A sum of squares for two coupled anharmonic coordinates

(a) A particle in two dimensions has H = −∇² + V with V = 2x⁴ + 9x²y² + 9x² + 9y² (ħ²/2m = 1). E₀ is its lowest energy. Enclose E₀ between a sum of squares and a Gaussian.
(b) As in (a), with V = 4x⁴ + 9x²y² + 9x² + 9y².
(c) As in (a), with V = 9x⁴ + 9x²y² + 9x² + 9y².

Bounds are rounded outwards (lower ones down, upper ones up). Gaps and percentages come from the rounded numbers as printed.

(a) For any real vector field W, H = ΣAᵢ†Aᵢ + U with Aᵢ = ∂ᵢ + Wᵢ and U = V + div W − |W|². So E₀ ≥ min U.

W = (3x, 3y) has div W = 6 and |W|² = 9x² + 9y², so
  U = 2x⁴ + 9x²y² + 6
and E₀ ≥ 6.

W = (19x/6, 3y) has div W = 37/6 and |W|² = 361x²/36 + 9y², so
  U = 2x⁴ + 9x²y² − 37x²/36 + 37/6
    = 2(x² − 5/18)² + 9x²y² + x²/12 + 487/81
and E₀ ≥ 487/81 > 6.012.

Upper bound. Let ψ² be Gaussian with variances (α, β) and mean 0, so that its kinetic energy is 1/(4α) + 1/(4β). Here ⟨V⟩ = 6α² + 9αβ + 9α + 9β. With α = 3/20 and β = 3/20, E₀ ≤ (5/3 + 5/3) + (27/200 + 81/400 + 27/20 + 27/20) = 1529/240 < 6.371.

So 6.012 ≤ E₀ ≤ 6.371, a gap of 5.6% of the zero-point energy. Numerically (uncertified) E₀ ≈ 6.3586. On the same scale the lower bounds 6.000 and 6.012 miss it by 5.6% and 5.5%, and the upper by 0.20%.

(b) W = (3x, 3y) has div W = 6 and |W|² = 9x² + 9y², so
  U = 4x⁴ + 9x²y² + 6
and E₀ ≥ 6.

W = (16x/5, 3y) has div W = 31/5 and |W|² = 256x²/25 + 9y², so
  U = 4x⁴ + 9x²y² − 31x²/25 + 31/5
    = 4(x² − 9/50)² + 9x²y² + x²/5 + 3794/625
and E₀ ≥ 3794/625 > 6.07.

Upper bound. Here ⟨V⟩ = 12α² + 9αβ + 9α + 9β. With α = 1/8 and β = 1/6, E₀ ≤ (2 + 3/2) + (3/16 + 3/16 + 9/8 + 3/2) = 13/2 = 6.5.

So 6.07 ≤ E₀ ≤ 6.50, a gap of 6.6% of the zero-point energy. Numerically (uncertified) E₀ ≈ 6.473. On the same scale the lower bounds 6.00 and 6.07 miss it by 7.3% and 6.2%, and the upper by 0.42%.

(c) W = (3x, 3y) has div W = 6 and |W|² = 9x² + 9y², so
  U = 9x⁴ + 9x²y² + 6
and E₀ ≥ 6.

W = (7x/2, 3y) has div W = 13/2 and |W|² = 49x²/4 + 9y², so
  U = 9x⁴ + 9x²y² − 13x²/4 + 13/2
    = 9(x² − 13/72)² + 9x²y² + 3575/576
and E₀ ≥ 3575/576 > 6.206.

Upper bound. Here ⟨V⟩ = 27α² + 9αβ + 9α + 9β. With α = 1/8 and β = 1/6, E₀ ≤ (2 + 3/2) + (27/64 + 3/16 + 9/8 + 3/2) = 431/64 < 6.735.

So 6.206 ≤ E₀ ≤ 6.735, a gap of 7.9% of the zero-point energy. Numerically (uncertified) E₀ ≈ 6.7127. On the same scale the lower bounds 6.000 and 6.206 miss it by 11% and 7.5%, and the upper by 0.33%.